Delsarte–Yudin and Cohn–Woo three-point bounds for 20 particles on the sphere S⁶ with the logarithmic repulsion −ln r

N = 20 classical particles lie on the unit sphere in ℝ⁷, and r is the chord between two. The energy E sums −ln r over all 190 pairs, and E₀ is its minimum.

Bounds are rounded outwards (lower ones down, upper ones up). The percentages that pairs and triples leave or close come from the printed bounds, and shares of the slack are rounded so that they add up.

With t = x·y = 1 − r²/2, a pair has f(t) = −½ ln(2 − 2t). The zonal polynomials of S⁶ are P₁ = t, P₂ = (7t² − 1)/6, P₃ = (3t³ − t)/2, P₄ = (33t⁴ − 18t² + 1)/16, … By the addition theorem, each structure factor S_k = 1 + (1/10) Σ_pairs P_k(t) is a sum of squares. For h = Σ c_k P_k,
E = 200 c₀ − 10 h(1) + Σ_pairs (f − h) + 10 Σ_(k≥1) c_k S_k,
so E₀ ≥ 200 c₀ − 10 h(1) if h ≤ f and c₁, c₂, … ≥ 0.

Where should h touch f? The uniform moments are ⟨t^j⟩ = 0, 1/7, 0, 1/21, … If S₁ to S_m vanished, a particle's 19 partners would have Σ t^j = 20⟨t^j⟩ − 1 = −1, 13/7, −1, −1/21, … up to j = m. Rule m, the Gauss or Radau quadrature for these sums, puts w partners at each root t of a polynomial. As f's derivatives are nonnegative, its Hermite interpolant there is an h ≤ f. Each has c_k ≥ 0, and proves E₀ ≥ 10 Σ w f. The last column is the rule's own 1 + Σ w P_(m+1)(t), which no real configuration can make negative. All entries are calculated from the unrounded t and w.
m | polynomial | t (w) | f(t) | lower bound | S_(m+1)
1 | 19t + 1 | −1/19 (19) | −0.3722 | −70.73 | −2.1
2 | (t + 1)(21t − 1) | −1 (1.82), 1/21 (17.18) | −0.6931, −0.3222 | −67.959 | −1.2
3 | 14t² + 7t − 1 | −0.616 (4.38), 0.116 (14.62) | −0.5865, −0.2849 | −67.339 | 1.4
At m = 4, the rule has a root outside (−1, 1). Rule 3 has S₅ = 1.8, S₆ = 0.56, S₇ = 0.67, S₈ = 1.2, S₉ = 1.1, and nothing negative up to k = 16, so by duality those degrees add nothing.

For an explicit h of degree 3, round the nodes to −0.6, −0.6, 0.1, 0.1 (doubled where h is tangent). Calculated unrounded and shown to 5 decimals, f's divided differences are
order 0: −0.58158, −0.58158, −0.29389, −0.29389
order 1: 0.3125, 0.41097, 0.55556
order 2: 0.14068, 0.20654
order 3: 0.0941
h = −0.58158 + 0.3125(t + 0.6) + 0.14068(t + 0.6)² + 0.0941(t + 0.6)²(t − 0.1)
= −0.34682 + 0.5039t + 0.24418t² + 0.0941t³
= −0.31194 + 0.53526 P₁ + 0.2093 P₂ + 0.06273 P₃.
Here f − h = (t + 0.6)²(t − 0.1)² f⁽⁴⁾(ξ)/24 ≥ 0, h(1) = 0.4954 and E₀ ≥ −67.35.

Could real particles follow rule 3? Call its shells A, B. The polynomials ℓ_a = Σ ℓ_ak P_k that are 1 on shell a and 0 on the others are 0.1584 − 1.3663 P₁, 0.8416 + 1.3663 P₁. Sums of their products would be uniform averages, so a pair in shell c, at t, would carry 20 Σ ℓ_ak ℓ_bk P_k(t)/n_k − ℓ_a(1)δ_bc − ℓ_b(1)δ_ac triangles with the other sides a and b, where n_k = 1, 7 counts harmonics. The table uses the unrounded t and ℓ.
ab on c | Gram determinant | count
AA on A | −0.606 | −0.367
AB on A | 0.316 | 3.744
BB on A | 0.577 | 10.88
AA on B | 0.316 | 1.12
AB on B | 0.577 | 3.256
BB on B | 0.963 | 10.367
The count is negative for AA on A. About one particle, each of its B partners would see others at azimuthal cosines −0.638 (×3.256), 0.104 (×10.367), so (from the unrounded values) their structure factors on S⁵ would start 0, 0, 0.27, 1.43, 1.77, 0.49.

For three distinct particles x, y, z let u = x·y, v = x·z, p = y·z − uv and q = (1 − u²)(1 − v²). The zonal polynomials of the azimuths about x become Q₀ = 1, Q₁ = p, Q₂ = (6p² − q)/5, Q₃ = (8p³ − 3pq)/5, Q₄ = (80p⁴ − 48p²q + 3q²)/35, Q₅ = (24p⁵ − 20p³q + 3pq²)/7, … Averaged over triples, M_k[i, j] = 18⟨u^i v^j Q_k⟩ + ⟨u^(i+j) (1 − u²)^k⟩ is positive semidefinite, by the same addition theorem, and the Gram determinant requires q ≥ p². A semidefinite program adds this up to total degree D, and interval arithmetic verifies its bound.
D | moments | nearest shells t (w) with w > 0.06, uncertified | lower bound | seconds
6 | 22 | −1 (0.2), −0.6 (4.1), −0.03 (2.4), 0.14 (12.3) | −67.312 | 0.1
8 | 40 | −0.69 (3.2), −0.07 (6.1), 0.14 (8.1), 0.3 (1.6) | −67.2421 | 0.1
10 | 66 | −0.69 (3.1), −0.5 (0.1), −0.002 (10.5), 0.24 (5.2) | −67.2402 | 1.1
12 | 101 | −0.69 (3.2), 0 (10.8), 0.25 (5) | −67.2399 | 1.5
14 | 146 | −0.69 (3.2), 0 (10.8), 0.25 (5) | no gain | 4.1

The best of 1000 numerical descents has, numerically, 4 kinds of site (8 + 4 + 4 + 4), with t from −0.793 to 0.303. Its verified energy gives −67.2399 ≤ E₀ ≤ −67.1985. Random positions average −57.281, so the correlation energy (the amount that the upper bound saves) is 9.918. Pairs alone leave 1.4% of the correlation energy. Triples close 19.2% of that at D = 6, 69.0% at D = 8, 70.3% at D = 10, 70.5% at D = 12 and 70.5% at D = 14, leaving 0.42%.

At D = 8 the gain over pairs (uncertified) falls to 71% without M₀, 26% without M₁ and 57% without M₂. It stays above 95% without any one of q ≥ p², M₃ and M₄. At D = 12, S₁ to S₅ are 0, 0, 0, 1.7, 1.5 in the relaxed optimum (where 0 means under 10⁻⁴) and 0, 0.0023, 0.037, 1.7, 1.2 in the trial. On the trial, the certificate's slack comes from penalized triangles (51%), pairs off the contacts (15%), M₁ (12%), M₃ (12%), M₂ (9%) and smaller terms (1%). No pair's slack can exceed the gap, so interval bounds on it show that a ground state has every r ≥ 0.36.